Ising model on the two-layer bcc(110) film, with J₁, J₁′, J₂, J₂′, J₃ and h

The infinite two-layer bcc(110) film consists of the integer points (x, y, z) with z = 0 or 1 and x + y + z even, with metric R² = x² + 2y² + 2z². Each site has a spin σ = ±1, and H = Σ J σᵢσⱼ − Σ h σᵢ, counting each pair once, with couplings labelled by symmetry class.

class | R² | example | pairs per site
1 | 3 | (0,0,0) to (1,1,0), Δz = 0 | 2
1′ | 3 | (0,0,0) to (1,0,1), Δz = ±1 | 1
2 | 4 | (0,0,0) to (0,1,1), Δz = ±1 | 1
2′ | 4 | (0,0,0) to (2,0,0), Δz = 0 | 1
3 | 8 | (0,0,0) to (2,1,1), Δz = ±1 | 2

Bound the ground-state energy per site, E₀, for (J₁, J₁′, J₂, J₂′, J₃, h) = (5, 2, 5, 5, −3, 6), (2, 1, −1, 1, 1, 5), (12, −4, 6, 8, −3, 49) and (12, 8, 9, 7, 5, 90).

With spatial averages M = ⟨σ⟩ and C = ⟨σᵢσⱼ⟩, the energy per site is E = 2J₁C₁ + J₁′C₁′ + J₂C₂ + J₂′C₂′ + 2J₃C₃ − hM. An inequality that holds in every state of a small cluster can be averaged over all the cluster's symmetry images. That makes it a linear constraint on these moments in any configuration, periodic or not. Below, a, b, c, … are the values on a cluster's sites, in order, and brackets give the classes of their pairs. Each step adds a constraint that the last optimum violates, and minimizes E again. The steps were picked from a wider search, with the final certificate known.

For (5, 2, 5, 5, −3, 6), E = −6M + 10C₁ + 2C₁′ + 5C₂ + 5C₂′ − 6C₃. Term by term, E ≥ −34 at the moments (M, C₁, C₁′, C₂, C₂′, C₃) = (1, −1, −1, −1, −1, 1).
On the pair a (0,0,0), b (2,0,0) [in class 2′], L₁ = ⟨(1−a)(1−b)⟩ = 1 − 2M + C₂′ ≥ 0. It was −2 at the last optimum; now linear programming gives E ≥ −28 at (0, −1, −1, −1, −1, 1).
On the triangle a (0,0,0), b (1,1,0), c (1,0,1) [ab in class 1; ac in 1′; bc in 2], ⟨(a+b+c)²⟩ = 3 + 2C₁ + 2C₁′ + 2C₂ ≥ 1, as the sum is odd, so L₂ = 1 + C₁ + C₁′ + C₂ ≥ 0. It was −2; now E ≥ −24 at (0, −1, 1, −1, −1, 1).
On (0,0,0), (1,1,0), (−1,0,1) [ab in 1; ac in 1′; bc in 3], (a+b−c)² ≥ 1 gives L₃ = 1 + C₁ − C₁′ − C₃ ≥ 0. It was −2; now E ≥ −18 at (0, −1, −1, 1, −1, 1).
On (0,0,0), (2,0,0), (0,1,1) [ac in 2; ab in 2′; bc in 3], (a+b−c)² ≥ 1 gives L₄ = 1 − C₂ + C₂′ − C₃ ≥ 0. It was −2; now E ≥ −16 at (0, 0, 0, −1, −1, 1).
The certificate is E + 16 = 3L₁ + 6L₂ + 4L₃ + L₄ + (1 + C₂′) + (1 − C₃), in which no term is negative. From above, a search of periodic cells suggests σ = −1 only where x + 2y ≡ 0, 1 mod 4 (8-site cell). Per cell 8 of 16, 4 of 8, 8 of 8, 8 of 8 and 0 of 16 pairs are antiparallel, which matches the optimum, so E₀ = −16.
Relative to the ordering energy (a uniformly random configuration’s energy minus this one’s), 16, the gap went 113%, 75%, 50%, 13%, 0, and dropping one constraint reopens it to 38% (L₁), 75% (L₂), 50% (L₃) or 13% (L₄). The simpler choice of σ = −1 only where x − z ≡ 0 mod 3 (6-site cell) has moments (1/3, −1/3, 1/3, −1/3, −1/3, 1/3), so the certificate's nonzero terms are L₂ = 2/3, L₄ = 2/3, 1 + C₂′ = 2/3 and 1 − C₃ = 2/3, and it lies 6·(2/3) + 2/3 + 2/3 + 2/3 = 6 above the lower bound.

For (2, 1, −1, 1, 1, 5), E = −5M + 4C₁ + C₁′ − C₂ + C₂′ + 2C₃. With L₁ to L₄, E ≥ −12 at (1, −1, −1, 1, 1, −1).
On (0,0,0), (1,1,0) [in class 1], L₅ = ⟨(1−a)(1−b)⟩ = 1 − 2M + C₁ ≥ 0. It was −2; now E ≥ −9 at (0, −1, −1, 1, −1, −1).
On the sites of L₃, (a+b+c)² ≥ 1 gives L₆ = 1 + C₁ + C₁′ + C₃ ≥ 0. It was −2; now E ≥ −7 at (0, −1, 1, 1, −1, −1).
On the sites of L₂, (a+b−c)² ≥ 1 gives L₇ = 1 + C₁ − C₁′ − C₂ ≥ 0. It was −2; now E ≥ −11/2 at (1/2, 0, 0, 1, 0, −1).
On (0,0,0), (2,1,1) [in class 3], L₈ = ⟨(1−a)(1−b)⟩ = 1 − 2M + C₃ ≥ 0. It was −1; now E ≥ −16/3 at (1/3, −1/3, −1/3, 1, −1/3, −1/3).
The certificate is E + 16/3 = L₁ + (4/3)L₅ + (11/6)L₆ + (5/6)L₇ + (1/6)L₈ + (1/6)(1 − C₂). Take σ = −1 only where x ≡ 0 mod 3 (6-site cell). Per cell 8 of 12, 4 of 6, 0 of 6, 4 of 6 and 8 of 12 pairs are antiparallel, which matches the optimum, so E₀ = −16/3.
Relative to the ordering energy, 16/3, the gap went 125%, 69%, 31%, 3.1%, 0, and dropping one constraint reopens it to 7.8% (L₁), 50% (L₅), 69% (L₆), 31% (L₇) or 3.1% (L₈). For general couplings the multipliers are J₂′ on L₁, (2J₁ + J₁′ − 2J₂′ − 4J₃ + h)/3 on L₅, (4J₁ + 2J₁′ + 2J₂′ + 4J₃ − h)/6 on L₆, (4J₁ − 4J₁′ + 2J₂′ + 4J₃ − h)/6 on L₇, (8J₃ + h − 4J₁ − 2J₁′ − 2J₂′)/6 on L₈ and (4J₁′ + h − 4J₁ − 6J₂ − 2J₂′ − 4J₃)/6 on (1 − C₂). Varying h alone, the proof holds for 4 ≤ h ≤ 10.

For (12, −4, 6, 8, −3, 49), E = −49M + 24C₁ − 4C₁′ + 6C₂ + 8C₂′ − 6C₃. With L₁ to L₈, E ≥ −73/2 at (1/2, 0, 0, −1, 0, 1).
On (0,0,0), (0,1,1) [in class 2], L₉ = ⟨(1−a)(1−b)⟩ = 1 − 2M + C₂ ≥ 0. It was −1; now E ≥ −36 at (0, −1, 1, −1, −1, −1).
On (0,0,0), (2,0,0), (1,1,0) [ac, bc in 1; ab in 2′], (a+b+c)² ≥ 1 gives L₁₀ = 1 + 2C₁ + C₂′ ≥ 0. It was −2; now E ≥ −101/3 at (1/3, −1/3, −1/3, −1/3, −1/3, 1).
On the tetrahedron a (0,0,0), b (1,1,0), c (1,0,1), d (0,1,1) [ab, cd in 1; ac, bd in 1′; ad, bc in 2], ⟨(a+b+c+d−1)²⟩ = 5 − 8M + 4C₁ + 4C₁′ + 4C₂ ≥ 1, so L₁₁ = 1 − 2M + C₁ + C₁′ + C₂ ≥ 0. It was −2/3; now E ≥ −97/3 at (1/3, −1/3, 1/3, −1/3, −1/3, 1/3).
The certificate is E + 97/3 = (37/6)L₁ + 6L₃ + (37/3)L₅ + 4L₉ + (11/6)L₁₀ + 2L₁₁. Take σ = −1 only where x − z ≡ 0 mod 3 (6-site cell). Per cell 8 of 12, 2 of 6, 4 of 6, 4 of 6 and 4 of 12 pairs are antiparallel, which matches the optimum, so E₀ = −97/3.
Relative to the ordering energy, 97/3, the gap went 13%, 11%, 4.1%, 0, and dropping one constraint reopens it to 13% (L₁), 21% (L₃), 27% (L₅), 8.2% (L₉), 11% (L₁₀) or 4.1% (L₁₁). As C₂ = −1/3 − (1/3)L₁ − (2/3)L₅ + L₉ + (1/3)L₁₀, any configuration within ε of E₀ has −1/3 − (2/37)ε ≤ C₂ ≤ −1/3 + (1/4)ε.

For (12, 8, 9, 7, 5, 90), E = −90M + 24C₁ + 8C₁′ + 9C₂ + 7C₂′ + 10C₃. With L₁ to L₁₁, E ≥ −48 at (1, 1, −1, 1, 1, 1).
On (0,0,0), (1,0,1) [in class 1′], L₁₂ = ⟨(1−a)(1−b)⟩ = 1 − 2M + C₁′ ≥ 0. It was −2; now E ≥ −45 at (1/2, 0, 0, 0, 0, 0).
On the octahedron a (0,0,0), b (2,0,0), c (1,1,0), d (1,0,1), e (0,1,1), f (2,1,1) [ac, bc, de, df in 1; ad, bd, ce, cf in 1′; ae, bf, cd in 2; ab, ef in 2′; af, be in 3], ⟨(a+b+c+d+e+f−3)²⟩ = 15 − 36M + 8C₁ + 8C₁′ + 6C₂ + 4C₂′ + 4C₃ ≥ 1, so L₁₃ = 7 − 18M + 4C₁ + 4C₁′ + 3C₂ + 2C₂′ + 2C₃ ≥ 0. It was −2; now E ≥ −124/3 at (1/3, −1/3, 2/3, −1/3, −1/3, −1/3).
On (0,0,0), (2,0,0), (1,0,1) [ac, bc in 1′; ab in 2′], (a+b−c)² ≥ 1 gives L₁₄ = 1 − 2C₁′ + C₂′ ≥ 0. It was −2/3; now E ≥ −41 at (1/2, 0, 1/2, 0, 0, 0).
The certificate is E + 41 = 2L₁ + 15L₅ + (11/2)L₈ + (9/4)L₉ + (9/4)L₁₃ + (1/2)L₁₄. Take σ = −1 only at (0,0,0), (1,2,1), with periods (2,2,0), (2,−2,0) (8-site cell). Per cell 8 of 16, 2 of 8, 4 of 8, 4 of 8 and 8 of 16 pairs are antiparallel, which matches the optimum, so E₀ = −41.
Relative to the ordering energy, 41, the gap went 17%, 9.8%, 0.81%, 0, and dropping one constraint reopens it to 2.4% (L₁), 15% (L₅), 27% (L₈), 7.3% (L₉), 9.8% (L₁₃) or 0.81% (L₁₄). For general couplings the multipliers are (h − 4J₁ − 2J₂ − 4J₃)/2 on L₁, (h − J₁′ − 2J₂ − 2J₂′ − 4J₃)/2 on L₅, (4J₃ + h − 4J₁ − J₁′ − 2J₂ − 2J₂′)/4 on L₈, (2J₂ + 3h − 12J₁ − 3J₁′ − 6J₂′ − 12J₃)/8 on L₉, (4J₁ + J₁′ + 2J₂ + 2J₂′ + 4J₃ − h)/8 on L₁₃ and (4J₁ − J₁′ + 2J₂ + 2J₂′ + 4J₃ − h)/4 on L₁₄. Varying h alone, the proof holds for 86 ≤ h ≤ 92. Above 92 the structure is beaten by σ = −1 only where 2x + z ≡ 0 mod 6 (6-site cell), with moments (2/3, 1/3, 1/3, 1/3, 1/3, 1/3).

The searches whose results were kept took 0.4 s.